Certifying the spin gap of a seven-site cluster with nine bonds in the Hubbard model

The seven sites have one orbital each, and the nine bonds are 1–2–…–7, 3–6, 3–7 and 5–7. The Hamiltonian is H = −t Σ hᵢⱼ + U Σ nᵢ↑nᵢ↓, where hᵢⱼ = Σσ (c†ᵢσ cⱼσ + h.c.) hops along a bond. Here t = 1 and U = 4, so energies are in units of t.

For five electrons in this finite lattice model, E(S) is the lowest energy with total spin S. Which spin lies lowest, and by how much?

Bounds are rounded outwards (lower ones down, upper ones up). Gaps and percentages come from the rounded numbers.

The one-electron levels are −2.943, −1.212, −0.318, 0, 1, 1.130 and 2.343, so five free electrons leave an open shell, with one in the orbital at −0.318. Site by site, the frontier orbital is (0.09, 0.03, −0.08, −0.82, −0.18, 0.38, 0.38) at −0.318.

S | multiplets | free electrons | E(S) ≤ (numerical eigenvector)
1/2 | 490 | −8.63 | −6.538
3/2 | 224 | −7.42 | −5.938
5/2 | 21 | −3.47 | −3.472

The trial states suggest Δ = E(3/2) − E(1/2) ≈ 0.600, but a positive lower bound on Δ needs a lower bound on E(3/2) above −6.538. We minimize ⟨H⟩ over moments for which ⟨A†B⟩ is a positive semidefinite matrix, and verify the dual solution in interval arithmetic. The sector enters as ⟨A†Z⟩ = 0 for Z = Σnᵢ − 5 and the total Sᶻ − S and S⁺, which annihilate a multiplet's top state. Operators that lead to an impossible sector are set to annihilate the state. Moments are averaged over the symmetry (6↔7). Rung 0 draws A and B from 1, cᵢσ, nᵢ, nᵢ↑nᵢ↓, cᵢ↑cᵢ↓ and the spins Sᵢ, and each later rung adds a family, all together with adjoints, spin-rotated images and i ↔ j.

rung | added | moments | seconds | E(1/2) ≥ | E(3/2) ≥ | Δ ≥ | Δ ≤
0 | – | 223 and 223 | 0.1 | −8.629 | −7.417 | −0.879 | 2.691
1 | nᵢ↓cᵢ↑ on the 7 sites | 317 and 317 | 0.2 | −7.095 | −6.216 | 0.322 | 1.157
2 | Sᶻᵢcⱼ↑ + S⁻ᵢcⱼ↓ on the 9 bonds | 716 and 716 | 0.7 | −6.688 | −6.042 | 0.496 | 0.750
3 | Sᶻᵢcₖ↑ + S⁻ᵢcₖ↓ on the 7 pairs i, k two bonds apart | 1213 and 1213 | 3.2 | −6.618 | −6.007 | 0.531 | 0.680
4 | c†ⱼ↓cᵢ↑cᵢ↓ on the 9 bonds | 1898 and 1898 | 6.8 | −6.604 | −5.978 | 0.560 | 0.666
5 | c†c and cc on all 21 pairs (the D, Q and G conditions) | 2560 and 2560 | 21 | −6.565 | −5.940 | 0.598 | 0.627
6 | nᵢcⱼ↑ on the 9 bonds | 3307 and 3307 | 42 | −6.555 | −5.939 | 0.599 | 0.617

Rung 1 is the first to prove Δ > 0, and the last bracket is 3.0% as wide as the expected gap. For the other spins, a certified diagonalization gives E(5/2) ≥ −3.473. So the ground state is a doublet, and these bounds put every other spin at least 0.599 higher. Here the sectors are small enough for verified Cholesky factorizations of H − E. With the numerical eigenvectors they give −6.5383 ≤ E(1/2) ≤ −6.5382 and −5.9387 ≤ E(3/2) ≤ −5.9386, so 0.5995 ≤ Δ ≤ 0.5997. The differences of each rung's two lower bounds, 0.879, 0.646, 0.611, 0.626, 0.625 and 0.616 from rung 1 on, are only estimates. At rung 4, a rotation-invariant mixture with only ⟨S²⟩ ≥ 15/4 has 879 moments and gives E(3/2) ≥ −6.428, a loss of 0.450. Keeping Sᶻ = 3/2 but dropping the condition on S⁺ gives −5.978, with no loss at these digits.

Some uncertified moments at rung 6, beside the symmetry-averaged trial states', are:

moment | S = 1/2, optimum | S = 1/2, trial | S = 3/2, optimum | S = 3/2, trial
⟨Sᶻ₁⟩ | 0.011 | 0.008 | 0.391 | 0.391
⟨Sᶻ₂⟩ | −0.002 | −0.001 | 0.271 | 0.271
⟨Sᶻ₃⟩ | −0.007 | −0.008 | 0.178 | 0.178
⟨Sᶻ₄⟩ | 0.385 | 0.393 | 0.391 | 0.391
⟨Sᶻ₅⟩ | −0.001 | −0.003 | 0.181 | 0.181
⟨Sᶻ₆⟩ | 0.057 | 0.056 | 0.044 | 0.044
⟨h₁₂⟩ | 1.262 | 1.276 | 0.608 | 0.608
⟨h₂₃⟩ | 0.977 | 0.972 | 0.782 | 0.782
⟨h₃₄⟩ | 0.563 | 0.554 | 0.509 | 0.509
⟨h₃₆⟩ | 0.677 | 0.679 | 0.740 | 0.740
⟨h₄₅⟩ | 0.646 | 0.643 | 0.647 | 0.647
⟨h₅₆⟩ | 0.891 | 0.897 | 0.812 | 0.812
⟨h₆₇⟩ | 1.191 | 1.193 | 1.206 | 1.206
electrons per orbital at −1.212 | 1.774 | 1.784 | 1.000 | 1.000
electrons per orbital at −0.318 | 0.990 | 0.990 | 1.000 | 1.000
electrons per orbital at 0.000 | 0.121 | 0.105 | 0.949 | 0.949
electrons per orbital at 1.000 | 0.054 | 0.054 | 0.057 | 0.057
electrons per orbital at 1.130 | 0.121 | 0.123 | 0.068 | 0.068

For other values of U the first rungs give these lower bounds on Δ.

U | E(1/2) ≤ | E(3/2) ≤ | difference | rung 1 | rung 2 | rung 3 | rung 4 | rung 5
−8 | −20.217 | −13.726 | 6.491 | 5.976 | 6.213 | 6.282 | 6.360 | 6.488
−2 | −10.627 | −8.668 | 1.959 | 1.873 | 1.914 | 1.925 | 1.942 | 1.957
1 | −7.905 | −6.923 | 0.982 | 0.956 | 0.970 | 0.974 | 0.978 | 0.981
2 | −7.336 | −6.519 | 0.817 | 0.722 | 0.778 | 0.791 | 0.803 | 0.816
8 | −5.693 | −5.318 | 0.375 | −0.176 | 0.182 | 0.246 | 0.296 | 0.373
16 | −5.043 | −4.841 | 0.202 | −0.555 | −0.055 | 0.024 | 0.091 | 0.196